A relativistic kinetic energy with a linear-plus-quadratic potential on the line

(a) A particle on the line has H = √(p² + M²) + V with M = 1/2 and V = 4x² + |x|/4 (ħ = c = 1). Enclose its lowest energy E₀.
(b) As in (a), with V = 4x² + |x|/2.
(c) As in (a), with V = 4x² + 2|x|.

Bounds are rounded outwards (lower ones down, upper ones up). Gaps and percentages come from the rounded numbers as printed.

(a) As e^(−t|p|) preserves positivity, Barta's |p| ≥ (|p|φ)/φ holds for φ > 0. On the Poisson kernel b(b² + x²)^(−1), |p| acts as −∂/∂b. Take x > 0, since all terms are even. By Cauchy–Schwarz, √(p² + M²) ≥ k|p| + M√(1 − k²) for 0 ≤ k ≤ 1.

φ = (4/9 + x²)^(−1) gives |p| ≥ (2/3 − 3x²/2)/(4/9 + x²). With k = 12/13 and U = V + (12/13)((2/3 − 3x²/2)/(4/9 + x²)),
  (9x² + 4)(U − 4/3) = 36x⁴ + 9x³/4 − 110x²/13 + x + 8/39 = x(x − 1/3)²(36x + 105/4) + (131/26)(x − 1/5)² + 77x/780 + 7/1950 ≥ 0
so E₀ ≥ 4/3 + 5/26 = 119/78 > 1.52.

Upper bound. The state ψ = e^(−a²x²/2) has ⟨H⟩ ≤ √(a²/2 + 1/4) + 2/a² + 1/(4√π·a), by concavity of the root. That is least near a = 1.86, and a = 2 gives E₀ ≤ 3/2 + 1/2 + 1/(8√π) = 2 + 1/(8√π) < 2.08.

So 1.52 ≤ E₀ ≤ 2.08, a gap of 41% of the height above M + min V (1.36). Numerically (uncertified) E₀ ≈ 1.856. On the same scale the lower bound misses it by 25%, and the upper by 16%.

(b) φ = (9/25 + x²)^(−1) gives |p| ≥ (3/5 − 5x²/3)/(9/25 + x²). With k = 12/13 and U = V + (12/13)((3/5 − 5x²/3)/(9/25 + x²)),
  (25x² + 9)(U − 17/12) = 100x⁴ + 25x³/2 − 5909x²/156 + 9x/2 + 57/52 = x(x − 7/20)²(100x + 165/2) + (1189/156)(x − 3/8)² + 229x/2080 + 81/3328 ≥ 0
so E₀ ≥ 17/12 + 5/26 = 251/156 > 1.60.

Upper bound. The state ψ = e^(−a²x²/2) has ⟨H⟩ ≤ √(a²/2 + 1/4) + 2/a² + 1/(2√π·a), by concavity of the root. That is least near a = 1.90, and a = 2 gives E₀ ≤ 3/2 + 1/2 + 1/(4√π) = 2 + 1/(4√π) < 2.15.

So 1.60 ≤ E₀ ≤ 2.15, a gap of 39% of the height above M + min V (1.42). Numerically (uncertified) E₀ ≈ 1.923. On the same scale the lower bound misses it by 23%, and the upper by 16%.

(c) φ = (1/4 + x²)^(−1) gives |p| ≥ (1/2 − 2x²)/(1/4 + x²). With k = 12/13 and U = V + (12/13)((1/2 − 2x²)/(1/4 + x²)),
  (4x² + 1)(U − 9/5) = 16x⁴ + 8x³ − 688x²/65 + 2x + 3/65 = x(x − 1/3)²(16x + 56/3) + (16/195)(x − 65/144)² + 7439/252720 ≥ 0
so E₀ ≥ 9/5 + 5/26 = 259/130 > 1.99.

Upper bound. The state ψ = e^(−a²x²/2) has ⟨H⟩ ≤ √(a²/2 + 1/4) + 2/a² + 2/(√π·a), by concavity of the root. That is least near a = 2.12, and a = 2 gives E₀ ≤ 3/2 + 1/2 + 1/√π = 2 + 1/√π < 2.57.

So 1.99 ≤ E₀ ≤ 2.57, a gap of 32% of the height above M + min V (1.80). Numerically (uncertified) E₀ ≈ 2.300. On the same scale the lower bound misses it by 17%, and the upper by 15%.